Anticommuting sets for the transverse-field Ising model on an infinite decorated chain of three sites per cell

Each site has a spin ½ with Pauli matrices X, Y, Z, and a string is a product of these. H is the sum of h over all shifts of the site numbers by multiples of 3. Enclose the ground-state energy per cell, e₀, for
  (a) h = −2Z₁Z₂ − 2Z₁Z₃ − 2Z₁Z₄ − 2Z₁Z₅ − 2Z₂Z₄ − 2Z₂Z₅ − X₁ − X₂ − X₃
  (b) h = −Z₁Z₂ − Z₁Z₃ − Z₁Z₄ − Z₁Z₅ − 2Z₂Z₄ − 2Z₂Z₅ − 2X₁ − 2X₂ − 4X₃
  (c) h = −Z₁Z₂ − Z₁Z₃ − Z₁Z₄ − Z₁Z₅ − Z₂Z₄ − Z₂Z₅ − 2X₁ − 2X₂ − 2X₃

Bounds are rounded outwards (lower ones down, upper ones up). Percentages come from the rounded numbers as printed.

(a) Giving each term its own lowest eigenvalue, e₀ ≥ −15. After averaging the state over shifts, a string and its shifts have the same mean. These terms anticommute:
  Z₁Z₂ with X₁, X₂
  Z₁Z₃ with X₁, X₃
  Z₁Z₄ with X₁, X₄
  Z₁Z₅ with X₁, X₅
  Z₂Z₄ with X₂, X₄
  Z₂Z₅ with X₂, X₅
A sum Σ aP of mutually anticommuting strings squares to Σ a², so it is at least −√(Σ a²). Splitting the terms into such groups,
  −X₁ − 2Z₁Z₂ ≥ −√(1 + 4) = −√5
  −X₂ − 2Z₂Z₄ ≥ −√(1 + 4) = −√5
  −X₃ − 2Z₁Z₃ ≥ −√(1 + 4) = −√5
  −2Z₁Z₄ − 2Z₁Z₅ − 2Z₂Z₅ ≥ −6 (term by term)
and e₀ ≥ −6 − 3√5 ≥ −12.7083.

Putting a = ⟨P⟩ gives Σ⟨P⟩² ≤ 1 on any such set. These inequalities can be added with weights, even where the sets overlap. The weighted sets
  2 × {Z₁Z₂, X₁}
  2 × {Z₁Z₃, X₃}
  2 × {Z₁Z₄, X₁}
  2 × {Z₂Z₄, X₂}
  1 × {Z₁Z₅, X₁}
  1 × {Z₁Z₅, X₅}
  2 × {Z₂Z₅, X₂}
add up to 2⟨Z₁Z₂⟩² + 2⟨Z₁Z₃⟩² + 2⟨Z₁Z₄⟩² + 2⟨Z₁Z₅⟩² + 2⟨Z₂Z₄⟩² + 2⟨Z₂Z₅⟩² + 5⟨X₁⟩² + 5⟨X₂⟩² + 2⟨X₃⟩² ≤ 12. By Cauchy–Schwarz, with each squared coupling divided by its coefficient in that sum,
  ⟨h⟩² ≤ 12·(4/2 + 4/2 + 4/2 + 4/2 + 4/2 + 4/2 + 1/5 + 1/5 + 1/2) = 774/5,
so e₀ ≥ −12.4419.

For an upper bound, take the state (unnormalized, with Z = 1 on ↑), repeated every three sites:
  |↓↓↑⟩ + 4|↓↓↓⟩ on sites 2, 4 and 6, with ⟨X₂⟩ = ⟨X₄⟩ = 0, ⟨Z₂⟩ = ⟨Z₄⟩ = −1, ⟨X₆⟩ = 8/17, ⟨Z₂Z₄⟩ = 1, ⟨Z₄Z₆⟩ = 15/17
A term's mean is the product of its parts' means in the blocks. This gives ⟨h⟩ = −2·(−1)·(−1) − 2·(15/17) − 2·(−1)·(−1) − 2·(−1)·(−1) − 2 − 2·(−1)·(−1) − 8/17 = −208/17 ≤ −12.2352.

Hence −12.4419 ≤ e₀ ≤ −12.2352, a gap of 1.7% of the trial energy's depth below the spectrum's mean (at 0). A ring of 12 sites gives −12.329 (uncertified).

(b) Term by term, e₀ ≥ −16. Grouping the terms,
  −2X₂ − 2Z₂Z₅ ≥ −√(4 + 4) = −2√2
  −4X₃ − Z₁Z₃ ≥ −√(16 + 1) = −√17
  −2X₄ − 2Z₂Z₄ ≥ −√(4 + 4) = −2√2
  −Z₁Z₂ − Z₁Z₄ − Z₁Z₅ ≥ −3 (term by term)
and e₀ ≥ −3 − 4√2 − √17 ≥ −12.7800.

The weighted sets
  2 × {Z₁Z₂, X₁}
  7 × {Z₁Z₃, X₃}
  2 × {Z₁Z₄, X₁}
  3 × {Z₂Z₄, X₂}
  1 × {Z₂Z₄, X₄}
  2 × {Z₁Z₅, X₁}
  4 × {Z₂Z₅, X₂}
add up to 2⟨Z₁Z₂⟩² + 7⟨Z₁Z₃⟩² + 2⟨Z₁Z₄⟩² + 2⟨Z₁Z₅⟩² + 4⟨Z₂Z₄⟩² + 4⟨Z₂Z₅⟩² + 7⟨X₁⟩² + 7⟨X₂⟩² + 7⟨X₃⟩² ≤ 21. By Cauchy–Schwarz,
  ⟨h⟩² ≤ 21·(1/2 + 1/7 + 1/2 + 1/2 + 4/4 + 4/4 + 4/7 + 4/7 + 16/7) = 297/2,
so e₀ ≥ −3√66/2 ≥ −12.1861.

For an upper bound, take these blocks side by side, repeated every three sites:
  6|↑⟩ + |↓⟩ on site 1, with ⟨X₁⟩ = 12/37, ⟨Z₁⟩ = 35/37
  7|↑⟩ + |↓⟩ on site 2, with ⟨X₂⟩ = 7/25, ⟨Z₂⟩ = 24/25
  4|↑⟩ + 3|↓⟩ on site 3, with ⟨X₃⟩ = 24/25, ⟨Z₃⟩ = 7/25
This gives ⟨h⟩ = −(35/37)·(24/25) − (35/37)·(7/25) − (35/37)·(35/37) − (35/37)·(24/25) − 2·(24/25)·(35/37) − 2·(24/25)·(24/25) − 2·(12/37) − 2·(7/25) − 4·(24/25) ≤ −11.6839.

Hence −12.1861 ≤ e₀ ≤ −11.6839, a gap of 4.3% of the trial energy's depth below the spectrum's mean (at 0). A ring of 12 sites gives −11.701.

(c) Term by term, e₀ ≥ −12. Grouping the terms,
  −2X₁ − Z₁Z₂ ≥ −√(4 + 1) = −√5
  −2X₂ − Z₂Z₄ ≥ −√(4 + 1) = −√5
  −2X₃ − Z₁Z₃ ≥ −√(4 + 1) = −√5
  −Z₁Z₄ − Z₁Z₅ − Z₂Z₅ ≥ −3 (term by term)
and e₀ ≥ −3 − 3√5 ≥ −9.7083.

The weighted sets
  4 × {Z₁Z₂, X₁}
  7 × {Z₁Z₃, X₃}
  4 × {Z₁Z₄, X₁}
  4 × {Z₂Z₄, X₂}
  2 × {Z₁Z₅, X₁}
  2 × {Z₁Z₅, X₅}
  4 × {Z₂Z₅, X₂}
add up to 4⟨Z₁Z₂⟩² + 7⟨Z₁Z₃⟩² + 4⟨Z₁Z₄⟩² + 4⟨Z₁Z₅⟩² + 4⟨Z₂Z₄⟩² + 4⟨Z₂Z₅⟩² + 10⟨X₁⟩² + 10⟨X₂⟩² + 7⟨X₃⟩² ≤ 27. By Cauchy–Schwarz,
  ⟨h⟩² ≤ 27·(1/4 + 1/7 + 1/4 + 1/4 + 1/4 + 1/4 + 4/10 + 4/10 + 4/7) = 10449/140,
so e₀ ≥ −8.6392.

For an upper bound, take these blocks side by side, repeated every three sites:
  5|↑⟩ + |↓⟩ on site 1, with ⟨X₁⟩ = 5/13, ⟨Z₁⟩ = 12/13
  5|↑⟩ + |↓⟩ on site 2, with ⟨X₂⟩ = 5/13, ⟨Z₂⟩ = 12/13
  3|↑⟩ + 2|↓⟩ on site 3, with ⟨X₃⟩ = 12/13, ⟨Z₃⟩ = 5/13
This gives ⟨h⟩ = −(12/13)·(12/13) − (12/13)·(5/13) − (12/13)·(12/13) − (12/13)·(12/13) − (12/13)·(12/13) − (12/13)·(12/13) − 2·(5/13) − 2·(5/13) − 2·(12/13) = −8.

Hence −8.6392 ≤ e₀ ≤ −8, a gap of 8.0% of the trial energy's depth below the spectrum's mean (at 0). A ring of 12 sites gives −8.023.